How a potential on C5 polarizes the rest of 1,2-dichlorobenzene

1,2-Dichlorobenzene, C₆H₄Cl₂, has the SMILES Clc1ccccc1Cl, whose order numbers its heavy atoms. It is held planar, with these (y, z) in Å and their images under y → −y: Cl1 (−1.58, 2.59), C2 (−0.70, 1.12), C3 (−1.39, −0.09), C4 (−0.70, −1.30). Hydrogens lie on the outer bisectors, with C–H = 1.09 Å. Ĥ is the Coulomb Hamiltonian of 10 π electrons (64 more are frozen) in 8 orbitals: π₁² π₂² π₃² π₄² π₅² of Hartree–Fock (RHF) in cc-pVDZ, and the 3 virtual π combinations closest to the STO-3G space. Its rounded integrals define a finite-basis problem, not the continuum one. Energies are in Eh, with totals counted from E(RHF) = −1148.555 Eh. The Fock levels are π₁ −0.575 (22% each on C2 and C7), π₂ −0.492 (43% each on Cl1 and Cl8), π₃ −0.471 (24% each on Cl1 and Cl8), π₄ −0.353 (31% each on C3 and C6), π₅ −0.339 (20% each on C2 and C7), π₆ 0.204 (25% each on C2 and C7), π₇ 0.213 (33% each on C3 and C6) and π₈ 0.434 (19% each on C4 and C5). Percentages are uncertified weights of orbitals on atoms and, below, of vectors in excitations i → a of the RHF determinant (only the largest are listed).

ψ is the lowest of 600 ¹A₁ states (in C₂v), with energy E₀. Let O_b be the number of π electrons on atom b, in Löwdin-orthogonalized projections of the valence STO-3G functions. Adding −εO_a to Ĥ, where a is C5, changes ⟨O_b⟩ by εR_b to first order. Bound R_b, first when b is C2. Bounds are rounded outwards. Widths are taken from the printed bounds; other table entries, intermediate steps and diagnostics use unrounded values.

As an exception, the self-response's ratio to the uncoupled one comes from the printed numbers. Its range is rounded outwards.

R_b = 2⟨f|K⁻¹|g⟩, where K = Ĥ − E₀, and f and g are the parts of O_aψ and O_bψ orthogonal to ψ. An untimed diagonalization, then verified, supplies ψ and the gap in K ⪰ Δ for each symmetry in which f has a part:
symmetry | states | lowest state | Δ | f consists of | ‖f‖ | ‖g‖ | ⟨f, g⟩
¹A₁ | 599 | 39% π₄ → π₆ | 0.237 | 22% π₄ → π₆ and 22% π₄ → π₈ | 0.3123 | 0.3249 | −0.0106
¹B₂ | 576 | 40% π₅ → π₆ | 0.367 | 22% π₃ → π₆ and 21% π₅ → π₆ | 0.5172 | 0.513 | −0.0174

For any x and y, with residuals r = f − Kx and s = g − Ky, J = ⟨f, y⟩ + ⟨x, s⟩ is off by ⟨r|K⁻¹|s⟩. As ‖2K⁻¹ − 1/Δ‖ ≤ 1/Δ, R_b lies in 2J + (⟨r, s⟩ ± ‖r‖‖s‖)/Δ, summed over symmetries (Barnsley–Robinson). With x = y = 0 this is (−0.01057 ± 0.3123×0.3249)/0.237 + (−0.01742 ± 0.5172×0.5130)/0.367 ≈ [−1.25, 1.06]. Taking x = f/ω, with f's mean excitation energy ω = 0.492 and 0.522, and y likewise, gives −0.2153 + (−0.0006340 ± 0.05796×0.06485)/0.237 + (−0.009347 ± 0.1232×0.1314)/0.367 ≈ [−0.31, −0.18]. Later rows make J stationary in larger spaces: the span of O_cψ over all atoms c, or excitations of the determinant. Widths are relative to the uncertified R_b = −0.262.
x and y | dimension | ms | 2J | centre shift | ± | R_b | relative width | R_a
x = y = 0 | 0 | 3 | 0 | −0.092 | 1.151 | [−1.25, 1.06] | 882% | [0.00, 2.29]
x ∝ f, y ∝ g | 2 | 4 | −0.215 | −0.028 | 0.06 | [−0.31, −0.18] | 50% | [1.42, 1.54]
span of all O_cψ | 7 | 4 | −0.2238 | −0.0309 | 0.048 | [−0.303, −0.206] | 37% | [1.436, 1.532]
singles | 15 | 7 | −0.231 | −0.066 | 0.405 | [−0.71, 0.11] | 313% | [1.27, 2.10]
up to doubles | 135 | 6 | −0.246 | −0.031 | 0.281 | [−0.56, 0.01] | 218% | [1.34, 1.92]
up to triples | 465 | 8 | −0.2608 | −0.0054 | 0.0171 | [−0.284, −0.249] | 13% | [1.485, 1.519]
up to quadruples | 900 | 14 | −0.2626 | 0.0007 | 0.0066 | [−0.269, −0.255] | 5.3% | [1.488, 1.501]
up to quintuples | 1125 | 21 | −0.2623891 | −0.0000033 | 0.0000101 | [−0.262403, −0.262382] | 0.0080% | [1.489979, 1.489985]

Pooling the symmetries, with one gap and total norms, would make the doubles' interval 1.3 times as wide. The 7 vectors made from the correlated ψ give an interval 5.9 times narrower than the 135 excitations of the determinant.

For all atoms, beside the uncertified sum over uncoupled RHF orbitals:
b | bonds from C5 | ⟨f, g⟩ | uncoupled | x ∝ f, y ∝ g | span of all O_cψ | up to quintuples | first of all the trial spaces to fix the sign
C5 | 0 | 0.3651 | 1.475 | [1.42, 1.54] | [1.436, 1.532] | [1.489979, 1.489985] | x ∝ f, y ∝ g
C4 | 1 | −0.1700 | −0.582 | [−0.72, −0.60] | [−0.710, −0.614] | [−0.674704, −0.674698] | x ∝ f, y ∝ g
C6 | 1 | −0.1764 | −0.607 | [−0.75, −0.63] | [−0.736, −0.639] | [−0.695587, −0.695579] | x ∝ f, y ∝ g
C3 | 2 | 0.0066 | 0.021 | [0.02, 0.14] | [0.029, 0.126] | [0.089146, 0.089153] | x ∝ f, y ∝ g
C7 | 2 | 0.0068 | 0.021 | [0.01, 0.14] | [0.031, 0.128] | [0.089779, 0.089800] | x ∝ f, y ∝ g
C2 | 3 | −0.0280 | −0.297 | [−0.31, −0.18] | [−0.303, −0.206] | [−0.262403, −0.262382] | x ∝ f, y ∝ g
Cl8 | 3 | −0.0006 | 0.0002 | [−0.021, 0.014] | [−0.015, 0.012] | [−0.000457, −0.000434] | up to quintuples
Cl1 | 4 | −0.0036 | −0.031 | [−0.050, −0.014] | [−0.048, −0.022] | [−0.035810, −0.035787] | x ∝ f, y ∝ g

Alternation of the sign with the number of bonds provably fails at Cl1. By the best bounds on R_a, the self-response is 1.01 to 1.02 times the uncoupled one.